Closed-form bounds for [4]rhombene in the Hubbard model

The molecule is C₄₈H₁₈, with the SMILES c1cc2cc3cc4ccc5cc6cc7cccc8cc9cc%10ccc%11cc%12cc(c1)c2c1c3c2c4c5c3c6c(c78)c9c4c%10c%11c(c%121)c2c34. Its 48 carbons, numbered in that order, have one π orbital each, and the 63 bonds are 1–2–…–30, 31–32–…–40, 41–42–43–44–45–46, 47–48, 1–30, 3–31, 5–33, 7–35, 10–36, 12–38, 14–40, 18–40, 20–41, 22–43, 25–44, 27–46, 29–31, 32–46, 34–47, 37–48, 39–41, 42–48 and 45–47. The Hamiltonian is H = −t Σ hᵢⱼ + U Σ nᵢ↑nᵢ↓, where hᵢⱼ = Σσ (c†ᵢσ cⱼσ + h.c.) hops along a bond. Here t = 1 and U = 3, so energies are in units of t.

We bracket E₀, the lowest energy of this finite lattice model with 48 π electrons, from the bond graph and its spectrum. Working figures are rounded, while bounds come from interval arithmetic.

Bounds are rounded outwards (lower ones down, upper ones up), and working figures to the nearest. Gaps and percentages come from the printed bounds.

The graph is bipartite, with the 24 atoms 1, 3, 5, 7, 9, 11, 13, 15, 17, 19, 21, 23, 25, 27, 29, 32, 34, 36, 38, 40, 41, 43, 45 and 48 on one sublattice and 24 on the other, so by Lieb's theorem the ground state has spin 0. Its adjacency matrix A has no zero eigenvalues, and the eigenvalues are ±x, with x = 2.8079, 2.5982, 2.4655, 2.3590, 2.1258, 2.0631, 2, 1.8172, 1.7211, 1.5841, 1.4896, 1.4737, 1.3529, 1.2376, 1.1578, 1.1312, 1 (three times), 0.8458, 0.7980, 0.6072, 0.2706 and 0.0711. Dropping the repulsion gives E₀ ≥ −2Σx ≥ −69.955.

At half filling the repulsion equals 1.5Σ(nᵢ − 1)². Shared equally among each atom's bonds, it leaves 63 dimers, whose lowest states are singlets at w/2 − √(w²/4 + 4), with w the mean of 3/degree over the two ends.

degrees | bonds | w | energy ≥
2 and 2 | 6 | 3/2 | −1.3861
2 and 3 | 24 | 5/4 | −1.4704
3 and 3 | 33 | 1 | −1.5616

These add up to −95.1390, worse than dropping the repulsion. Give each atom all of its repulsion and half of each hop. Its d neighbours act as one orbital with hopping √d/2, so that star's lowest energy is 0.75 − √(0.5625 + d). With 18 of degree 2 and 30 of degree 3, E₀ ≥ −18×0.8508 − 30×1.1375 = −49.4394.

Langer and Mattis's bound splits H − 36 by spin, into two copies of Tσ + 0.75Σsᵢ(nᵢσ − ½), where Tσ is one spin's hopping and sᵢ = 2nᵢ,−σ − 1 = ±1 is conserved. With s the diagonal matrix of those signs, each is at least −½tr√(A² + 0.5625 − 0.75(As + sA)). Changing sign on one sublattice reverses only the last term, so by concavity it can be dropped:
E₀ ≥ 36 − tr√(A² + 0.5625) ≈ 36 − 2(2.9063 + 2.7043 + 2.5771 + 2.4754 + 2.2542 + 2.1952 + 2.1360 + 1.9659 + 1.8774 + 1.7527 + 1.6678 + 1.6536 + 1.5469 + 1.4471 + 1.3795 + 1.3572 + 3×1.2500 + 1.1304 + 1.0951 + 0.9650 + 0.7973 + 0.7534) = −44.7756, and the certified bound is E₀ ≥ −44.776.

For upper bounds, let the two spins fill the negative levels of −A with opposite staggered potentials ±Δ. At Δ = 0.8, with ω = √(x² + Δ²), each eigenvalue ±x contributes −x²/ω to the hopping energy and Δ/ω to the total staggered moment.

x | eigenvalues | ω | x²/ω | Δ/ω
2.8079 | 2 | 2.9196 | 2.7005 | 0.2740
2.5982 | 2 | 2.7186 | 2.4831 | 0.2943
2.4655 | 2 | 2.5920 | 2.3452 | 0.3086
2.3590 | 2 | 2.4910 | 2.2340 | 0.3212
2.1258 | 2 | 2.2713 | 1.9896 | 0.3522
2.0631 | 2 | 2.2128 | 1.9235 | 0.3615
2.0000 | 2 | 2.1541 | 1.8569 | 0.3714
1.8172 | 2 | 1.9855 | 1.6632 | 0.4029
1.7211 | 2 | 1.8979 | 1.5608 | 0.4215
1.5841 | 2 | 1.7746 | 1.4140 | 0.4508
1.4896 | 2 | 1.6908 | 1.3123 | 0.4731
1.4737 | 2 | 1.6768 | 1.2952 | 0.4771
1.3529 | 2 | 1.5717 | 1.1646 | 0.5090
1.2376 | 2 | 1.4737 | 1.0393 | 0.5429
1.1578 | 2 | 1.4073 | 0.9525 | 0.5685
1.1312 | 2 | 1.3855 | 0.9236 | 0.5774
1.0000 | 6 | 1.2806 | 0.7809 | 0.6247
0.8458 | 2 | 1.1642 | 0.6145 | 0.6872
0.7980 | 2 | 1.1300 | 0.5635 | 0.7080
0.6072 | 2 | 1.0043 | 0.3671 | 0.7966
0.2706 | 2 | 0.8445 | 0.0867 | 0.9473
0.0711 | 2 | 0.8032 | 0.0063 | 0.9960

The hopping energy is −61.6782, and the moment per atom is m = 0.52982. Each atom's double occupancy is (1 − mᵢ²)/4, and uneven moments only lower the total, so this spin-density wave's repulsion is at most 36(1 − m²) ≈ 25.8945, and E₀ ≤ −35.783. A self-consistent unrestricted determinant reaches −35.921, with |n↑ − n↓| = 0.63 (4, 6, 11, 13, 19, 21, 26, 28), 0.60 (2, 15, 17, 30), 0.59 (8, 9, 23, 24), 0.57 (1, 16), 0.47 (31, 40), 0.46 (3, 5, 7, 10, 12, 14, 18, 20, 22, 25, 27, 29, 33, 35, 36, 38, 41, 43, 44, 46) and 0.45 (32, 34, 37, 39, 42, 45, 47, 48) on the atoms in brackets.

The free determinant Φ can also be mixed with Σ(nᵢ↑ − ½)(nᵢ↓ − ½)Φ. Φ's bond orders pᵢⱼ = (sign A)ᵢⱼ are 0.670 (1–2), 0.558 (2–3), 0.566 (3–4), 0.507 (3–31), 0.605 (4–5), 0.542 (5–6), 0.485 (5–33), 0.649 (6–7), 0.487 (7–8), 0.483 (7–35), 0.788 (8–9), 0.546 (31–32), 0.520 (32–33), 0.556 (33–34), 0.514 (34–35), 0.510 (34–47), 0.572 (35–36) and 0.552 (47–48) up to symmetry. Before rounding, they have Σp⁴ = 6.7416 over all pairs and Σp³ = 11.3046 over bonds. By Wick's theorem the new state has norm² v = (48 + 2×6.7416)/16 = 3.8427, and lies (69.9548 + 2×11.3046)/(4v) = 6.0221 above Φ. This two-state mixture has about −33.9548 + 3.01105 − √(3.01105² + 9v), and gives E₀ ≤ −37.550.

A product of singlets puts the six-electron ground state on the hexagons {1, 2, 3, 29, 30, 31}, {7, 8, 9, 10, 35, 36}, {14, 15, 16, 17, 18, 40}, {22, 23, 24, 25, 43, 44}, {32, 33, 34, 45, 46, 47} and {37, 38, 39, 41, 42, 48} (at most −4.4333 each) and the two-electron one on 5–6, 12–13, 20–21 and 27–28 (1.5 − √6.25 = −1.0000 each), and leaves one electron on each of atoms 4, 11, 19 and 26. The other 23 bonds average to zero, so E₀ ≤ −30.599.

With the two-state mixture, −44.776 ≤ E₀ ≤ −37.550, a gap of 19% of that state's binding energy from separate atoms. The ground state is also a trial state at any other U′, with energy E₀ + (U′ − 3)D, where D = Σ⟨nᵢ↑nᵢ↓⟩. Langer and Mattis's bound is −64.413 at U′ = 0.5 and −26.005 at U′ = 8, so (−26.005 + 37.550)/5 ≤ D ≤ (−37.550 + 64.413)/2.5. The mean double occupancy D/48 therefore lies between 0.048 and 0.224.